(s + p)⊗t₁ᵤ pseudo-Jahn–Teller model: fourth level of a sector

A level |s⟩ (σz = −1) and three degenerate levels |i⟩ (σz = +1) are mixed by three degenerate vibrations aᵢ. Their number of quanta, N = Σaᵢ†aᵢ, has no cut-off, and in units of one quantum
H = N + 0.25σz + 0.8Σᵢ(|s⟩⟨i| + |i⟩⟨s|)(aᵢ + aᵢ†).
Enclose the fourth-lowest eigenvalue E among the states that H connects to |s⟩ with no quanta.

Bounds are rounded outwards (lower ones down, upper ones up). Gaps come from the printed numbers.

Rotations and reflections leave one state for each N: (Σaᵢ†²)ʲ on the starting state for N = 2j, and Σaᵢ†|i⟩⟨s| on that for N = 2j+1. Raising an |s⟩ state gives Σaᵢaᵢ† = N + 3 as the squared norm, and lowering it gives N. In this chain d(n) = ⟨n|H|n⟩ and β(n) = ⟨n−1|H|n⟩², counting sites from 0.
d(2j) = 2j − 0.25, β(2j) = 0.64(2j).
d(2j+1) = (2j+1) + 0.25 = 2j + 1.25, β(2j+1) = 0.64(2j+3).
Thus d = −0.25, 1.25, 1.75, 3.25, 3.75, 5.25, 5.75, 7.25, … and β = 0, 1.92, 1.28, 3.2, 2.56, 4.48, 3.84, 5.76, ….

For any weight q > 0, a link can lower the energy by at most qψ(n)² + (β/q)ψ(n−1)², by a completed square. So H ≥ diag R, with R(n) = d(n) − q(n) − β(n+1)/q(n+1) and q(0) = 0. For the tail, q(2j) = 0.4(2j) and q(2j+1) = 0.32(2j+3) give
R(2j) = 2j − 0.25 − 0.4(2j) − 2 = 1.2j − 2.25,
R(2j+1) = 2j + 1.25 − 0.32(2j+3) − 1.6 = 1.36j − 1.31.
Beyond site 11, R(n) ≥ R(12) = 4.95 ≥ x = 2.395, so there the pivots of H − x, eliminated inwards by p(n) = d(n) − x − β(n+1)/p(n+1), are at least q(n). From q(12) = 4.8, rounding down:
p(11): 8.855 − 7.68/4.8 → 7.255
p(10): 7.355 − 8.32/7.255 → 6.208
p(9): 6.855 − 6.4/6.208 → 5.824
p(8): 5.355 − 7.04/5.824 → 4.146
p(7): 4.855 − 5.12/4.146 → 3.62
p(6): 3.355 − 5.76/3.62 → 1.763
p(5): 2.855 − 3.84/1.763 → 0.676
p(4): 1.355 − 4.48/0.676 → −5.273
p(3): 0.855 + 2.56/5.273 → 1.34
p(2): −0.645 − 3.2/1.34 → −3.034
p(1): −1.145 + 1.28/3.034 → −0.724
p(0): −2.645 + 1.92/0.724 → 0.006
With three negative pivots, Sylvester's law of inertia allows at most three levels below x, so E ≥ 2.395.

Cutting the chain after site 11 can only raise each level (Ritz). At x = 2.398, rounding up:
p(11): 8.852 → 8.852
p(10): 7.352 − 8.32/8.852 → 6.413
p(9): 6.852 − 6.4/6.413 → 5.855
p(8): 5.352 − 7.04/5.855 → 4.15
p(7): 4.852 − 5.12/4.15 → 3.619
p(6): 3.352 − 5.76/3.619 → 1.761
p(5): 2.852 − 3.84/1.761 → 0.672
p(4): 1.352 − 4.48/0.672 → −5.314
p(3): 0.852 + 2.56/5.314 → 1.334
p(2): −0.648 − 3.2/1.334 → −3.046
p(1): −1.148 + 1.28/3.046 → −0.727
p(0): −2.648 + 1.92/0.727 → −0.007
Four are negative, so E < 2.398.

Likewise, with more digits and enough sites to converge, for levels 1 to 5:
level | uncoupled | lower | upper
1 | −0.25 | −1.2524 | −1.2523
2 | 1.25 | 0.0935 | 0.0936
3 | 1.75 | 1.4550 | 1.4551
4 | 3.25 | 2.3965 | 2.3966
5 | 3.75 | 3.2524 | 3.2525
Levels 4 and 5 stay at least 0.855 apart.

Levels 3 to 5 have the mean spacing D ≈ 0.899. Each row is a separate certificate, whose pivots keep more digits than the worked ones.
last site kept | lower (pivots) | upper (chain cut there) | gap/D | time
3 | 0.15 (tail) | 4.59 | 4.9 | 3 ms
5 | 1.35 (tail) | 2.68 | 1.5 | 3 ms
7 | 2.374 | 2.441 | 0.075 | 4 ms
9 | 2.3943 | 2.3992 | 0.0055 | 4 ms
12 | 2.396533 | 2.396549 | 1.8e-5 | 4 ms
15 | 2.3965420791 | 2.3965420862 | 7.9e-9 | 3 ms
(tail): set by the least R further out.

The uncertified eigenvector's largest weights are 43% on site 1, 12% on site 6 and 12% on site 0, with ⟨N⟩ ≈ 2.60 and ⟨σz⟩ ≈ 0.362.